Free energy of the lattice gas with at most two particles to a bond on the square lattice

The infinite square lattice has a site at each integer (x,y). Bonds join sites that differ by (1,0) or (0,1). Each site holds n = 0 to 2 particles, and cᵢⱼ is 1 if nᵢ + nⱼ > 2 and otherwise 0. The Boltzmann weight has a factor (1 − cᵢⱼ) for each bond and 2^nᵢ for each site. Z sums these weights on a box of N sites with free boundaries. Bound p = lim (ln Z)/N, which is −βf per site.

Bounds are rounded outwards (lower ones down, upper ones up). Gaps and percentages come from the printed numbers, unless stated otherwise.

Give the states 0, 1, 2 independent probabilities (1/3, 2/3, 0) on every site, which breaks no exclusion. By Gibbs–Bogoliubov, p is at least any state's entropy plus its mean log weight, here 0.63651 + (2/3) ln 2, so p ≥ 1.0986.

Order the sites by y, then x, and write the weight as a product of one factor W per site, which depends on that site and on a few earlier ones, its shield. Summing over the last site turns its W into a number R(shield), and so on backwards, so each site multiplies Z by between min R and max R. Moving a positive factor from some sites in one W to their translates in another leaves p unchanged, and can make R more even. Site 0 is the origin, and its shield is the first k of 1, 2, … = (−1,0), (0,−1), (1,−1), (2,−1), (3,−1), (−2,0), (4,−1), (−3,0), (5,−1), (−4,0). States that break an exclusion within the shield cannot occur, and are left out.

With nothing moved, only the sites that interact with site 0 matter.
W = (1 − c₀₁)(1 − c₀₂) · 2^n₀, so R(00) = 1 + 2 + 4 = 7, R(01) = R(10) = R(11) = 1 + 2 = 3, and otherwise R = 1.
Hence 1 ≤ e^p ≤ 7, and 0.000 ≤ p ≤ 1.946.

At k = 2, move factors from 1 to 0 and 2 to 0.
W = (1 − c₀₁)(1 − c₀₂) · 2^n₀ · (6/7)^(2n₀² − n₁² − n₂²), so R(00) = 1 + 1.4694 + 1.1654 ≈ 3.635, R(01) = R(10) = 1.167 + 1.714 = 2.881, R(02) = R(20) = 1.853, R(11) = 1.361 + 2.000 = 3.361, R(12) = R(21) = 2.161, R(22) = 3.432.
Hence, rounding outwards, 1.852 ≤ e^p ≤ 3.635, and 0.616 ≤ p ≤ 1.291.

At k = 3, move factors from 3 to 0; 1 to 0; 2 to 0 and 1,2 to 0,3.
With the exclusion already obeyed on 2–3, W = (1 − c₀₁)(1 − c₀₂) · 2^n₀ · (35/32)^(n₀ − n₃) · (20/27)^(n₀² − n₁²) · (24/31)^(n₀² − n₂²) · (24/17)^(n₀n₃ − n₁n₂) · (21/31)^(c₀₃ − c₁₂), so R(000) = 1 + 1.254 + 0.518 = 2.772, R(001) = 3.172, R(002) = 3.416, R(010) = 2.912, R(011) = 3.272, R(020) = 2.784, R(100) = 3.044, R(101) = 3.420, R(102) = 3.040, R(110) = 2.785, R(111) = 3.129, R(120) = 2.783, R(200) = 3.322, R(201) = 3.037, R(202) = 2.777, R(210) = 3.178, R(211) = 2.905, R(220) = 3.436.
Hence, rounding outwards, 2.772 ≤ e^p ≤ 3.436, and 1.019 ≤ p ≤ 1.235.

Next, arbitrary moved factors are optimized for each side separately, the lower one by a local search. The upper bound is then the Markov entropy decomposition, which replaces the entropy per site by that of a site given its shield. Gaps are relative to Δ ≈ 1.12, the midpoint of the best bounds.
k | shield states | p ≥ | p ≤ | gap/Δ | time
2 | 9 | 1.098 | 1.250 | 14% | 0.1 s
3 | 18 | 1.117 | 1.134 | 1.5% | 0.2 s
4 | 42 | 1.120 | 1.132 | 1.1% | 0.2 s
5 | 93 | 1.120 | 1.132 | 1.1% | 0.3 s
6 | 186 | 1.1217 | 1.1245 | 0.25% | 0.4 s
7 | 420 | 1.1218 | 1.1245 | 0.24% | 0.5 s
8 | 980 | 1.1223 | 1.1235 | 0.11% | 1 s
9 | 2,198 | 1.12235 | 1.12327 | 0.082% | 5 s
10 | 4,867 | 1.12249 | 1.12282 | 0.029% | 38 s

Adding (1,−1) at k = 3 divides the gap by 8.9, while adding (3,−1) at k = 5 doesn't change it to the digits shown. The table's lower bounds first beat the product state's at k = 3. The Bethe approximation, 1.1184, lies 0.37% of Δ below the best lower bound. At k = 7, the upper bound is 1.946 with nothing moved, 1.2497 with one-site factors, 1.1282 with pairs and 1.1245 with triples, as with all factors. Leaving one site that doesn't interact with site 0 out of the k = 7 shield raises the unrounded upper bound by these shares of Δ: (1,−1) 6.6%, (2,−1) 0.76%, (3,−1) 0.65%, (−2,0) 0.65%, (4,−1) 0.0023%.

The local distribution that attains the k = 10 upper bound has, uncertified, ⟨nᵢ⟩ = 0.640, against 0.667 in the product state. With the weight 2^(nᵢ) changed to w^(nᵢ), w = 100/51 gives p ≤ 1.11019 and w = 51/25 gives p ≤ 1.13554. As p is convex in ln w, with slope ⟨nᵢ⟩, chords to p ≥ 1.12249 prove 0.621 ≤ ⟨nᵢ⟩ ≤ 0.660, averaged over sites. For the entropy s = p − ⟨nᵢ⟩ ln(2) that means 0.665 ≤ s ≤ 0.693, out of ln 3 = 1.099.